A separable force with a repulsive part

(a) An s wave u(r), with u(0) = 0, has the energy ∫u′² − g(∫Au)² + h(∫Bu)², where A = e^(−r/2), B = e^(−2r), g = 8 and h = 24. Enclose its lowest energy E₀.
(b) As in (a), with g = 12.
(c) As in (a), with g = 36.

Bounds are rounded outwards (lower ones down, upper ones up), and the test's values are rounded towards 1. Gaps and percentages come from the rounded numbers as printed.

(a) Dropping both positive terms, E₀ ≥ −g∫A² = −8(1) = −8. To keep the kinetic energy, let [·, ·] be the form of the inverse of κ² − d²/dr², so that [e^(−ar), e^(−br)] = 1/((a + b)(a + κ)(b + κ)). By Cauchy–Schwarz, E₀ ≥ −κ² exactly when g([A, A] − [A, B]²/(1/h + [B, B])) ≤ 1.

Without the repulsion, κ = 5/2 passes, as g[A, A] = 8(1/9) = 8/9 ≤ 1. So E₀ ≥ −25/4.

At κ = 11/5, [A, A] = 100/729, [A, B] = 20/567 and [B, B] = 25/1764. The test gives 8(100/729 − (20/567)²/(197/3528)) ≤ 0.92, so E₀ ≥ −121/25.

At κ = 2, [A, A] = 4/25, [A, B] = 1/25 and [B, B] = 1/64. The test gives 8(4/25 − (1/25)²/(11/192)) ≥ 1.056, so E₀ < −4.

So −4.84 ≤ E₀ ≤ −4.00, a gap of 19% of the binding energy. Numerically (uncertified) E₀ ≈ −4.315. On the same scale the lower bounds −8.00, −6.25 and −4.84 miss it by 85%, 45% and 12%, and the upper by 7.3%.

(b) Dropping both positive terms, E₀ ≥ −g∫A² = −12(1) = −12.

Without the repulsion, κ = 3 passes, as g[A, A] = 12(4/49) = 48/49 ≤ 1. So E₀ ≥ −9.

At κ = 11/4, [A, A] = 16/169, [A, B] = 32/1235 and [B, B] = 4/361. The test gives 12(16/169 − (32/1235)²/(457/8664)) ≤ 0.984, so E₀ ≥ −121/16.

At κ = 8/3, [A, A] = 36/361, [A, B] = 18/665 and [B, B] = 9/784. The test gives 12(36/361 − (18/665)²/(125/2352)) ≥ 1.031, so E₀ < −64/9.

So −7.57 ≤ E₀ ≤ −7.11, a gap of 6.2% of the binding energy. Numerically (uncertified) E₀ ≈ −7.400. On the same scale the lower bounds −12.00, −9.00 and −7.57 miss it by 62%, 22% and 2.3%, and the upper by 3.9%.

(c) Dropping both positive terms, E₀ ≥ −g∫A² = −36(1) = −36.

Without the repulsion, κ = 6 passes, as g[A, A] = 36(4/169) = 144/169 ≤ 1. So E₀ ≥ −36.

At κ = 11/2, [A, A] = 1/36, [A, B] = 2/225 and [B, B] = 1/225. The test gives 36(1/36 − (2/225)²/(83/1800)) ≤ 0.939, so E₀ ≥ −121/4.

At κ = 5, [A, A] = 4/121, [A, B] = 4/385 and [B, B] = 1/196. The test gives 36(4/121 − (4/385)²/(55/1176)) ≥ 1.1, so E₀ < −25.

So −30.3 ≤ E₀ ≤ −25.0, a gap of 19% of the binding energy. Numerically (uncertified) E₀ ≈ −28.12. On the same scale the lower bounds −36.0, −36.0 and −30.3 miss it by 28%, 28% and 7.8%, and the upper by 11%.